Closed-form bounds for a C₁₉H₁₃ radical with four hexagons in the Hubbard model

The molecule is C₁₉H₁₃, with the SMILES [CH2]C(=C)c1cc2cccc3ccc4cccc1c4c32. Its 19 carbons, numbered in that order, have one π orbital each, and the 22 bonds are 1–2–3, 4–5–…–19, 2–4, 4–17, 6–19, 10–19 and 13–18. The Hamiltonian is H = −t Σ hᵢⱼ + U Σ nᵢ↑nᵢ↓, where hᵢⱼ = Σσ (c†ᵢσ cⱼσ + h.c.) hops along a bond. Here t = 1 and U = 6, so energies are in units of t.

We bracket E₀, the lowest energy of this finite lattice model with 19 π electrons, from the bond graph and its spectrum. Working figures are rounded, while bounds come from interval arithmetic.

Bounds are rounded outwards (lower ones down, upper ones up), and working figures to the nearest. Gaps and percentages come from the printed bounds, and a percentage after “at least” is rounded down.

The graph is bipartite, with the 10 atoms 1, 3, 4, 6, 8, 10, 12, 14, 16 and 18 on one sublattice and nine on the other, so by Lieb's theorem the ground state has spin 1/2. Its adjacency matrix A has one zero eigenvalue, and the others are ±x, where y = x² solves y⁹ − 22y⁸ + 198y⁷ − 953y⁶ + 2688y⁵ − 4574y⁴ + 4644y³ − 2662y² + 753y − 72 = 0. So x = 2.56323, 2.05346, 1.96534, 1.53109, 1.33213, 1.22335, 0.91447, 0.84810 and 0.42388. Dropping the repulsion gives E₀ ≥ −2Σx ≥ −25.711.

Langer and Mattis's bound splits H − 28.5 by spin, into two copies of Tσ + 1.5Σsᵢ(nᵢσ − ½), where Tσ is one spin's hopping and sᵢ = 2nᵢ,−σ − 1 = ±1 is conserved. With s the diagonal matrix of those signs, each is at least −½tr√(A² + 2.25 − 1.5(As + sA)). Changing sign on one sublattice reverses only the last term, so by concavity it can be dropped:
E₀ ≥ 28.5 − tr√(A² + 2.25) ≈ 28.5 − 2(2.9699 + 2.5430 + 2.4724 + 2.1434 + 2.0061 + 1.9356 + 1.7568 + 1.7232 + 1.5587) − 1.5 = −11.2182, and the certified bound is E₀ ≥ −11.219.

Counting closed walks avoids the eigenvalues. From tr A² = 44, Jensen's inequality gives E₀ ≥ 28.5 − 19√(44/19 + 2.25) ≥ −12.099. The graph has 22 bonds, 33 two-bond paths, 49 three-bond paths, eight three-armed stars and four 6-cycles, so tr A⁴ = 2×22 + 4×33 = 176 and tr A⁶ = 2×22 + 12×33 + 6×49 + 12×8 + 12×4 = 878. The Gauss rule with these moments of y = x² has nodes at the roots of 704y² − 4469y + 3828, 1.0207 and 5.3273, with weights 13.2863 and 5.7137. It can only overestimate √(y + 2.25), whose fourth derivative is negative, so E₀ ≥ −11.257, which recovers 96% of the 0.880 that Jensen lost.

For upper bounds, let the two spins fill the negative levels of −A with opposite staggered potentials ±Δ. At Δ = 2.6, with ω = √(x² + Δ²), each eigenvalue ±x contributes −x²/ω to the hopping energy and Δ/ω to the total staggered moment.

x | eigenvalues | ω | x²/ω | Δ/ω
2.56323 | 2 | 3.6510 | 1.7995 | 0.7121
2.05346 | 2 | 3.3131 | 1.2727 | 0.7848
1.96534 | 2 | 3.2592 | 1.1851 | 0.7977
1.53109 | 2 | 3.0173 | 0.7769 | 0.8617
1.33213 | 2 | 2.9214 | 0.6074 | 0.8900
1.22335 | 2 | 2.8734 | 0.5208 | 0.9049
0.91447 | 2 | 2.7561 | 0.3034 | 0.9434
0.84810 | 2 | 2.7348 | 0.2630 | 0.9507
0.42388 | 2 | 2.6343 | 0.0682 | 0.9870
0.00000 | 1 | 2.6000 | 0.0000 | 1.0000

The hopping energy is −13.5940, and the moment per atom is m = 0.87708. Each atom's double occupancy is (1 − mᵢ²)/4, and uneven moments only lower the total, so this spin-density wave's repulsion is at most 28.5(1 − m²) ≈ 6.5758, and E₀ ≤ −7.018. A self-consistent unrestricted determinant reaches −7.046, with |n↑ − n↓| = 0.95 (1, 3), 0.89 (5, 7, 8, 9, 11, 12, 14, 15, 16), 0.85 (4, 19) and 0.84 (2, 6, 10, 13, 17, 18) on the atoms in brackets.

A product of singlets puts the six-electron ground state on the hexagons {6, 7, 8, 9, 10, 19} and {13, 14, 15, 16, 17, 18} (at most −2.6485 each) and the two-electron one on 2–3, 4–5 and 11–12 (3 − √13 = −0.6056 each), and leaves one electron on atom 1. The other seven bonds average to zero, so E₀ ≤ −7.113.

With the product of singlets, −11.219 ≤ E₀ ≤ −7.113, a gap of 58% of that state's binding energy from separate atoms. A matrix-product state of bond dimension 200 reaches −8.819, so at least 41% of that gap is on the upper side. The ground state is also a trial state at any other U′, with energy E₀ + (U′ − 6)D, where D = Σ⟨nᵢ↑nᵢ↓⟩. Langer and Mattis's bound is −17.275 at U′ = 2.5 and −5.855 at U′ = 14, so (−5.855 + 8.819)/8 ≤ D ≤ (−8.819 + 17.275)/3.5. The mean double occupancy D/19 therefore lies between 0.019 and 0.128.